Is there a complete gap above band 4 of a simple cubic lattice with space group P4₂32?

An atom in the infinite continuum has H = −∇² + V with

V = −4 sin x sin y sin z + 0.8 (cos 2x cos y − cos 2x cos z + cyclic).

Lengths are in units of a/2π and energies of (2πħ/a)²/2m, for a cube of side a. Reciprocal vectors G = (h, j, l) have integer entries, and |G|² = h² + j² + l². Bound Δ = min E₅(k) − max E₄(k), over the whole Brillouin zone of the primitive cell. “+ cyclic” adds the two images, under x → y → z → x, of all the terms before it in its sum.

Bounds are rounded outwards (lower ones down, upper ones up), and squared distances are rounded up. Percentages and bounds on Δ come from the printed numbers, unless marked “before rounding” or “by slope”.

Term by term V ≥ −(4×1 + 0.8×6) = −8.8, and subdividing the cell proves V ≥ v = −4.01. Treated as separate oscillators (uncertified), the wells give Δ ≈ 1.1.

well at (in units of π) | per primitive cell | V | curvatures κ | quanta √(2κ) | lowest level
(1/2, 1/2, 1/2) | 4 | −4.00 | 4.00, 4.00, 4.00 | 2.83, 2.83, 2.83 | 0.25
(0, 1, 1/2) | 6 | −3.20 | 0.800, 6.40, 8.80 | 1.26, 3.58, 4.20 | 1.32

Symmetry and time reversal leave 1/48 of the zone, a tetrahedron with corners Γ = (0, 0, 0), X = (1/2, 0, 0), M = (1/2, 1/2, 0) and R = (1/2, 1/2, 1/2), where |k|² ≤ 3/4. Plane waves up to a cutoff give upper bounds. On the rest H(k) ≥ d(G) = (|G| − |k|max)² − 4.01. If every d exceeds 0.7, subtracting Σ V|G⟩⟨G|V/(d − 0.7) over them (Schur) gives a lower matrix, whose levels below 0.7 are lower bounds at every k. Where a coarse search puts the edges, the two matrices give:

G² up to | waves | least d | E₄ at X | E₅ at Γ
3 | 27 | (√4 − 0.866)² − 4.01 ≈ −2.7 | ≤ 0.159, no lower bound | ≤ 0.801, no lower bound
6 | 81 | (√8 − 0.866)² − 4.01 ≈ −0.2 | ≤ −0.257, no lower bound | ≤ 0.419, no lower bound
10 | 147 | (√11 − 0.866)² − 4.01 ≈ 2.0 | [−0.424, −0.309] | [0.264, 0.356]
16 | 257 | (√17 − 0.866)² − 4.01 ≈ 6.6 | [−0.3379, −0.3298] | [0.331, 0.346]
22 | 461 | (√24 − 0.866)² − 4.01 ≈ 12.3 | [−0.33324, −0.33292] | [0.34035, 0.34070]

With 461 waves, the symmetry points and corners show that Δ ≤ 0.341 + 0.334 = 0.675:

k | levels for V = 0 | lower bands, roughly | E₄ | E₅
Γ | 0, 1 (×6) | −0.83, −0.40, −0.40 | [−0.404, −0.403] | [0.340, 0.341]
X | 1/4 (×2), 5/4 (×8) | −0.66, −0.66, −0.45 | [−0.334, −0.332] | [0.462, 0.464]
M | 1/2 (×4), 3/2 (×8) | −0.59, −0.53, −0.52 | [−0.525, −0.524] | [0.568, 0.570]
R | 3/4 (×8) | −0.54, −0.54, −0.54 | [−0.467, −0.466] | [0.386, 0.388]

In between, use that H(k) − |k|² is affine in k. Cut the domain into eight cells and freeze the four lowest states of each centre. Their top Ritz value is at least E₄ and convex in k, so the corners prove E₄ ≤ −0.240:

corners (worst 6 cells) | top Ritz value there
(1/4, 1/4, 1/4), X, (1/2, 1/4, 0), (1/2, 1/4, 1/4) | −0.375, −0.240, −0.355, −0.402
(1/4, 0, 0), X, (1/4, 1/4, 0), (1/4, 1/4, 1/4) | −0.313, −0.248, −0.362, −0.368
(1/4, 1/4, 0), X, (1/2, 1/4, 0), (3/8, 1/8, 1/8) | −0.359, −0.269, −0.368, −0.351
Γ, (1/4, 0, 0), (1/4, 1/4, 0), (1/4, 1/4, 1/4) | −0.306, −0.315, −0.352, −0.363
(1/4, 1/4, 0), (1/2, 1/4, 0), M, (1/4, 1/4, 1/4) | −0.355, −0.370, −0.435, −0.341
(1/4, 1/4, 1/4), (1/2, 1/4, 0), M, (1/2, 1/4, 1/4) | −0.346, −0.370, −0.438, −0.390

For E₅, cut the domain afresh, and in each cell add to the lower matrix a large multiple of the projector on the centre's four lowest states. That has rank four, so the least eigenvalue μ is still at most E₅. For any point c, μ − |k − c|² is concave in k, so its least value at the corners bounds the whole cell. With rounded entries this gives E₅ ≥ 0.298:

corners (worst 6 cells) | μ there | c | squared distance to c | least difference
Γ, (1/4, 0, 0), (1/4, 1/4, 0), (1/8, 1/8, 1/8) | 0.298, 0.366, 0.427, 0.367 | Γ | 0, 0.063, 0.125, 0.047 | 0.298
(1/4, 1/4, 0), X, M, (1/4, 1/4, 1/4) | 0.433, 0.372, 0.498, 0.353 | (0.36, 0.14, 0.14) | 0.044, 0.059, 0.169, 0.037 | 0.313
(1/4, 1/4, 1/4), X, M, (1/2, 1/4, 1/4) | 0.362, 0.364, 0.506, 0.398 | (0.37, 0.13, 0.13) | 0.044, 0.051, 0.171, 0.046 | 0.313
(3/8, 3/8, 3/8), (1/2, 1/4, 1/4), (1/2, 1/2, 1/4), R | 0.377, 0.408, 0.416, 0.336 | (0.5, 0.45, 0.45) | 0.027, 0.080, 0.043, 0.005 | 0.328
(1/8, 1/8, 1/8), (1/4, 0, 0), (1/4, 1/4, 0), (1/4, 1/4, 1/4) | 0.369, 0.340, 0.420, 0.395 | (0.25, 0.07, 0.07) | 0.022, 0.010, 0.038, 0.065 | 0.330
(1/4, 0, 0), X, (1/4, 1/4, 0), (1/4, 1/4, 1/4) | 0.356, 0.426, 0.427, 0.375 | (0.25, 0.11, 0.11) | 0.025, 0.087, 0.032, 0.040 | 0.331

Conversely, E₄ ≥ −0.33324 at X and E₅ ≤ 0.34070 at Γ, so Δ ≤ 0.67394. The slack is the distance to that, as a share of its size. Now bisect the worst cell repeatedly, each half keeping its parent's bound if that is better. Here the corner values and distances aren't rounded. For comparison, the last column uses only that √(E + 4.01) has slope at most 1 in k, with at least as many cells.

cells | max E₄ ≤ | min E₅ ≥ | Δ ≥ | slack | time | Δ ≥, by slope
1 + 1 | −0.085 | 0.007 | 0.092 | 86% | 0.8 s | −2.900
8 + 8 | −0.240 | 0.298 | 0.538 | 20% | 8.0 s | −1.122
40 + 40 | −0.3286 | 0.3403 | 0.6689 | 0.75% | 43 s | −0.356
200 + 40 | −0.33292 | 0.34034 | 0.67326 | 0.10% | 67 s | 0.114

So 0.67326 ≤ Δ ≤ 0.67394, and the gap is complete. Before rounding, the cutoff's uncertainty in the two levels behind the upper bound makes up nearly all of this interval. Discarding the cells whose bounds rule them out puts the minimum within 0.063 of Γ, up to symmetry. The oscillator estimate is about 1.6 times the gap.

The same proof at other depths gives:

V scaled by | max E₄ | min E₅ | Δ
0.25 | [0.985, 0.986] | [0.816, 0.817] | [−0.170, −0.168]
0.5 | [0.614, 0.617] | [0.769, 0.772] | [0.152, 0.158]
0.75 | [0.169, 0.170] | [0.610, 0.612] | [0.440, 0.443]
1 | [−0.33324, −0.33292] | [0.34034, 0.34070] | [0.67326, 0.67394]

The gap opens between 0.25 and 0.5 times this depth.